Temple's bound by hand for the lowest S level of charges −2, −1, +8 with masses 3, 1, 20

Particles 1, 2 and 3 have charges −2, −1, +8 and masses 3, 1, 20, and move in continuous space. With ħ = 1,
H = p₁²/6 + p₂²/2 + p₃²/40 − 16/r₁ − 8/r₂ + 2/r₁₂,
where r₁ and r₂ are measured from particle 3 and p₃ = −p₁ − p₂.
The S sector has L = 0 and even parity. Its continuum starts at E∞ = −333.91304347…, the 1s energy of the pair (1, 3), whose reduced mass is about 2.609. Enclose its lowest level E₁ with a single exponential, relative to the binding energy B = E∞ − E₁.

Bounds are rounded outwards (lower ones down, upper ones up). Gaps and the final percentages come from the printed numbers.

Removing the recoil. Particle 3's kinetic energy and a share of particle 1's attraction form a hydrogenic problem, so p₃²/40 − 2.09/r₁ ≥ −20 × 2.09²/2. That leaves an atom with a fixed centre:
H ≥ H′ = p₁²/6 + p₂²/2 − 13.91/r₁ − 8/r₂ + 2/r₁₂ − 43.681

The next level. Removing the positive term 2/r₁₂ lowers the first levels to −365.913… (1s1s), −341.913… (1s2s) and −337.468… (1s3s). On 1s1s and 1s2s, r₁₂ has the matrix D ≈ [0.1919, −0.06893; −0.06893, 0.7511], and by Cauchy–Schwarz 1/r₁₂ is at least the operator that is D⁻¹ on them and 0 elsewhere (Bazley's projection). Adding 2D⁻¹ to their energies gives [−355.136, 0.989; 0.989, −339.159], with eigenvalues −355.20 and −339.10. 1s3s and the higher states stay put, so, rounding down, E₂ ≥ −339.1. With no level in between, (H − E₁)(H + 339.1) ≥ 0, which is Temple's E₁ ≥ ⟨H⟩ − σ²/(−339.1 − ⟨H⟩) for a state with ⟨H⟩ < −339.1 and variance σ².

An uncorrelated function. Take φ = exp(−41.7r₁ − 6r₂), with θᵢ the angle at particle i:
Hφ/φ ≈ −352.187 − 0.015/r₁ − 1.7/r₂ + 2/r₁₂ − 12.51 cos θ₃.
Here ⟨1/r₁⟩ = 41.7, ⟨1/r₂⟩ = 6, ⟨1/r₁₂⟩ ≈ 5.822 and ⟨cos θ₃⟩ = 0, so ⟨H⟩ ≈ −352.187 − 0.626 − 10.200 + 11.644 = −351.369, which rounds up to −351.36. Also ⟨1/r₁₂²⟩ ≈ 64.32, ⟨1/r₁²⟩ = 3477.78, ⟨1/(r₁r₁₂)⟩ ≈ 246.2, ⟨1/r₂²⟩ = 72, ⟨1/(r₂r₁₂)⟩ = 165688/2809, ⟨cos² θ₃⟩ = 1/3 and ⟨cos θ₃/r₁₂⟩ ≈ 0.5768. The covariances of 1/r₁, 1/r₂, 1/r₁₂ and cos θ₃ are
[1739, 0, 3.423, 0; 0, 36.00, 24.05, 0; 3.423, 24.05, 30.42, 0.5768; 0, 0, 0.5768, 0.3333].
Weighted by the coefficients in Hφ/φ, the diagonal gives 0.4 + 104.0 + 121.7 + 52.2 and the cross terms −192.6, so σ² ≈ 85.7. Subtracting 85.7/12.26 gives −358.36 ≤ E₁ ≤ −351.36.

A correlated function. Take φ = exp(−41.7r₁ − 6r₂ − 0.1r₁₂):
Hφ/φ ≈ −352.1939 − 0.015/r₁ − 1.7/r₂ + 32/(15r₁₂) − 1.39 cos θ₁ − 0.6 cos θ₂ − 12.51 cos θ₃.
Here ⟨1/r₁⟩ ≈ 41.714, ⟨1/r₂⟩ ≈ 6.0970, ⟨1/r₁₂⟩ ≈ 5.9171, ⟨cos θ₁⟩ ≈ 0.13950, ⟨cos θ₂⟩ ≈ 0.96951 and ⟨cos θ₃⟩ ≈ 0.0023250, so ⟨H⟩ ≈ −352.1939 − 0.6257 − 10.3649 + 12.6231 − 0.1939 − 0.5817 − 0.0291 = −351.3661, which rounds up to −351.36. The covariances of 1/r₁, 1/r₂, 1/r₁₂, cos θ₁, cos θ₂ and cos θ₃ are
[1740, 0.05925, 3.555, −1.895, 0.5925, −0.03159; 0.05925, 37.11, 24.71, 0.5925, −0.3334, −7.996e-4; 3.555, 24.71, 31.42, −0.04304, −0.2991, 0.5925; −1.895, 0.5925, −0.04304, 0.3286, −0.007173, −0.3159; 0.5925, −0.3334, −0.2991, −0.007173, 0.009790, −0.007996; −0.03159, −7.996e-4, 0.5925, −0.3159, −0.007996, 0.3334].
Weighted by the coefficients in Hφ/φ, the diagonal gives 0.39 + 107.25 + 143.00 + 0.63 + 0.004 + 52.18 and the cross terms −219.17, so σ² ≈ 84.3. Subtracting 84.3/12.26 gives −358.24 ≤ E₁ ≤ −351.36.

For scale, a separate calculation with 111 Hylleraas terms gives −351.4606 ≤ E₁ ≤ −351.4588, whose upper end gives B ≈ 17.5. These are several choices of exp(−αr₁ − βr₂ + γr₁₂), some tuned on a coarse grid:
choice | α, β, γ | E₁ ≤ | σ² | E₁ ≥ | gap/B
hydrogenic | 41.7391…, 7.6190…, 0 | −349.82 | 215.5 | −369.93 | 1.1
tuned for ⟨H⟩ at γ = 0 | 41.7, 6, 0 | −351.36 | 85.7 | −358.36 | 0.40
tuned for Temple at γ = 0 | 41.7, 6, 0 | −351.36 | 85.7 | −358.36 | 0.40
tuned for ⟨H⟩ | 41.7, 5.5, −0.4 | −351.41 | 93.4 | −359.00 | 0.43
tuned for Temple | 41.7, 6, −0.1 | −351.36 | 84.3 | −358.24 | 0.39
exact cusps | 41.7391…, 7.6190…, 1.5 | −350.56 | 433.6 | −388.4 | 2.2

One more term, ψ = (1 + t f) exp(−41.7r₁ − 6r₂ − 0.1r₁₂), with t chosen for the lower bound:
f | t | E₁ ≤ | σ² | E₁ ≥ | gap/B
r₁₂² | −0.59 | −351.26 | 74.4 | −357.38 | 0.35
r₁r₂ cos θ₃ | 1.7 | −351.408 | 62.43 | −356.49 | 0.29
r₂² | 5.8 | −349.67 | 63.6 | −355.69 | 0.34
The table leaves out f = r₁₂, (r₁ − r₂)², r₁r₂, r₁, r₂ and (r₁₂ − r₂), each of which removes under 3% of the lower bound's error. For f = r₂², in Lehmann's form, E₁ ≥ −339.1 + ‖(H + 339.1)ψ‖²/⟨ψ|H + 339.1|ψ⟩ ≈ −339.1 − (234.7 + 24.34t + 1.767t²)/(12.27 + 2.117t + 0.05060t²), which at t = 5.8 is at least −355.69.

Measured from −351.4588, that function's upper bound is 10% of B higher and its lower bound 24% lower, against 83% without repulsion. Bazley's small matrix itself gives E₁ ≥ −355.2, which is 21% lower, and so beats every Temple bound from these one- and two-term functions.